Temple and Schur bounds for Fe₄ as a sulfide-bridged chain

Sites 1, 4 are Fe²⁺ (s = 2); sites 2, 3 are Fe³⁺ (s = 5/2). H = Σ J Sᵢ·Sⱼ over 3 bonds (model values, cm⁻¹):
J = 200 on 2–3
J = 130 on 1–2
J = 120 on 3–4
Bound E(S), the lowest energy of total spin S, and find the ground state's spin.

Bounds are rounded outwards (lower ones down, upper ones up), and the squared elements w and the terms of Schur's sum are rounded up. Errors and differences come from the printed numbers.

With S(…) summing spins, H is H₀ = 200 S(1,3)·S₂ plus V = −70 S₁·S₂ + 120 S₃·S₄. If S(1,3) and S(1,2,3) have spins a and b, H₀ has Kambe's levels ε = −100 a(a+1) + 100 b(b+1) − 875. Piece by piece,
  −70 S₁·S₂ ≥ −70×2×(5/2) = −350
  120 S₃·S₄ ≥ −120×2×(5/2 + 1) = −840
So V ≥ −350 − 840 = −1190.

By Weyl, a sector's nth level is at least its nth ε − 1190; ρ is this bound for n = 2. Its first Kambe state has ⟨H⟩ = η ≥ E, where each bond of V adds J × projection factors × the dot product of the groups it joins. V's squared elements w to other states follow from 6j symbols, and only nonzero ones are listed. Temple gives E ≥ η − Σw/(ρ − η) if η < ρ. The Schur complement gives E ≥ L if L < ρ and Σ w/(ε − 1190 − L) ≤ η − L.

S = 0, 5 multiplets: (a, b) = (9/2, 2) at ε = −2750, (7/2, 2) at −1850, (5/2, 2) at −1150, (3/2, 2) at −650, …
  η = −2750 − 70×(4/9)×(−55/4) + 120×(55/54)×(−6) = −27500/9, between −3055.5556 and −3055.5555, and ρ = −3040.
  To (7/2, 2) at −1850: w = (−70 + 120)²×125/81 < 3858.1
  Temple: E ≥ −3055.5556 − 3858.1/15.5555 ≥ −3303.58.
  Schur: L = −3110.38 works, as 3858.1/70.38 ≤ 54.8182 ≤ 54.8244.

S = 1, 13 multiplets: (a, b) = (9/2, 2) at ε = −2750, (7/2, 1) at −2250, (9/2, 3) at −2150, (7/2, 2) at −1850, …
  η = −2750 − 70×(4/9)×(−55/4) + 120×(55/54)×(−5) = −8800/3, between −2933.334 and −2933.333, and ρ = −3440.
  To (7/2, 1) at −2250: w = 120²×5/4 = 18000
  To (9/2, 3) at −2150: w = 120²×1375/1458 < 13581
  To (7/2, 2) at −1850: w = (−6×70 + 5×120)²×125/2916 < 1389
  To (7/2, 3) at −1250: w = 120²×10/729 < 197.6
  Temple fails, as η ≥ ρ.
  Schur: L = −3480.29 works, as 18000/40.29 + 13581/140.29 + 1389/440.29 + 197.6/1040.29 ≤ 446.761 + 96.807 + 3.155 + 0.19 = 546.913 ≤ 546.956.

S = 2, 18 multiplets: (a, b) = (9/2, 2) at ε = −2750, (7/2, 1) at −2250, (9/2, 3) at −2150, (7/2, 2) at −1850, …
  η = −2750 − 70×(4/9)×(−55/4) + 120×(55/54)×(−3) = −24200/9, between −2688.889 and −2688.888, and ρ = −3440.
  To (7/2, 1) at −2250: w = 120²×35/12 = 42000
  To (9/2, 3) at −2150: w = 120²×1375/567 < 34921
  To (7/2, 2) at −1850: w = (−2×70 + 120)²×125/324 < 154.4
  To (7/2, 3) at −1250: w = 120²×20/567 < 508
  Temple fails, as η ≥ ρ.
  Schur: L = −3508.65 works, as 42000/68.65 + 34921/168.65 + 154.4/468.65 + 508/1068.65 ≤ 611.799 + 207.062 + 0.33 + 0.476 = 819.667 ≤ 819.761.

S = 3, 20 multiplets: (a, b) = (9/2, 2) at ε = −2750, (7/2, 1) at −2250, (9/2, 3) at −2150, (7/2, 2) at −1850, …
  η = −2750 − 70×(4/9)×(−55/4) + 0 = −20900/9, between −2322.223 and −2322.222, and ρ = −3440.
  To (7/2, 1) at −2250: w = 120²×10/3 = 48000
  To (9/2, 3) at −2150: w = 120²×1375/378 < 52381
  To (7/2, 2) at −1850: w = 70²×125/81 < 7562
  To (7/2, 3) at −1250: w = 120²×10/189 < 762
  Temple fails, as η ≥ ρ.
  Schur: L = −3498.04 works, as 48000/58.04 + 52381/158.04 + 7562/458.04 + 762/1058.04 ≤ 827.016 + 331.442 + 16.51 + 0.721 = 1175.689 ≤ 1175.817.

Diagonalization certifies −3059.3693 ≤ E(0) ≤ −3059.3692. Errors from that upper end, relative to η − E ≈ −3055.5555 + 3059.3692 = 3.8137, with Schur and Ritz keeping the lowest Kambe states exactly:
  Weyl: ≥ −3940 (23091%)
  Temple: ≥ −3303.58 (6404%)
  1 state: ≥ −3110.38 (1338%), ≤ −3055.5555 (100%)
  2 states: ≥ −3059.409 (1.0%), ≤ −3059.343 (0.69%)
  3 states: ≥ −3059.3695 (<0.01%), ≤ −3059.3691 (<0.01%)
Second-order perturbation theory, −3055.5555 − 3858.1/900 ≈ −3059.84, is too low by 12% of η − E.

For other spins Weyl gives E(4) ≥ −3940 from (9/2, 2), E(5) ≥ −3340 from (9/2, 3), E(6) ≥ −2540 from (9/2, 4), and no less for the rest. Schur improves that to E(4) ≥ −3373.79 and E(5) ≥ −2599.84. That leaves S = 0, 1, 2, 3 and 4 open. With every sector diagonalized, E(0) ≤ −3059.3692 and any other spin has E ≥ −2989.953, so 0 is lowest, by at least 69.4162 cm⁻¹.